An electron in a fourfold-symmetric island with 5 facets

In nm, the crystal is cut out by z ≥ 0 and x + y + z ≤ 9, with their images under x → −x, y → −y and x ↔ y. Bound the lowest eigenvalue λ of the continuum −∇² with hard walls, and the confinement energy 38.1λ/m meV for an effective mass of m = 0.1 electron masses.

Bounds are rounded outwards (lower ones down, upper ones up). Gaps, percentages and energies in meV come from the printed bounds.

facet | copies | corners | area | distance from (0, 0, 7/2) | copies×area/distance
z = 0 | 1 | (0, −9, 0), (9, 0, 0), (0, 9, 0), (−9, 0, 0) | 162 | 7/2 | 324/7
x + y + z = 9 | 4 | (9, 0, 0), (0, 9, 0), (0, 0, 9) | 81√3/2 | 11√3/6 | 972/11

The volume is 189 + 297 = 486, and a ball of that volume has a lower level (Faber–Krahn), so λ ≥ 0.4148. A trial state that is constant on scaled copies of the surface gives λ ≤ π²Σ(area/distance)/(3×volume) ≈ π²×134.65/(3×486.00), at most 0.9115.

The section at height z has the area S = 162 − 36z + 2z² for 0 ≤ z ≤ 9. By Faber–Krahn in the plane it costs at least V = (2.4048255…)²π/S, so the lowest level of −f″ + Vf is a lower bound. With each slab's least V, integrate −f″ + Vf = 0.485f downwards from f(9) = 0:

down to z | largest S | V ≥ | −f′/f
8.5 | 0.5000 | 36.3 | 6.01
8 | 2.000 | 9.08 | 3.04
7.5 | 4.500 | 4.03 | 2.02
7 | 8.000 | 2.27 | 1.49
6.5 | 12.50 | 1.45 | 1.15
6 | 18.00 | 1.00 | 0.899
5.5 | 24.50 | 0.741 | 0.711
5 | 32.00 | 0.567 | 0.556
4.5 | 40.50 | 0.448 | 0.420
4 | 50.00 | 0.363 | 0.296
3.5 | 60.50 | 0.300 | 0.175
3 | 72.00 | 0.252 | 0.052
2.5 | 84.50 | 0.215 | −0.084
2 | 98.00 | 0.185 | −0.249
1.5 | 112.5 | 0.161 | −0.476
1 | 128.0 | 0.141 | −0.865
0.5 | 144.5 | 0.125 | −1.90
0 | 162.0 | 0.112 | −97

With no node, λ ≥ 0.485. Among states even under x → −x and y → −y, Liu's Crouzeix–Raviart bound (10972 faces) puts the first two levels above 0.539 and 1.06. Given the second, Lehmann–Goerisch turns each Ritz upper bound into a lower one, here with polynomials on 48 tetrahedra:

degree | functions | lower | upper | gap/upper | time
2 | 51 | 0.562 | 0.609 | 7.7% | 20 ms
3 | 186 | 0.5856 | 0.5871 | 0.26% | 30 ms
4 | 458 | 0.586380 | 0.586438 | 0.0099% | 60 ms
6 | 1605 | 0.5864120 | 0.5864149 | 0.00049% | 0.3 s

With 0.5864120 ≤ λ ≤ 0.5864149, the energy is 223.422 to 223.425 meV, of which Faber–Krahn proves 71% and the slices 83%. The lowest level that is odd under x → −x lies in [1.02874, 1.02922], by the same method, so it is 168.52 to 168.71 meV higher.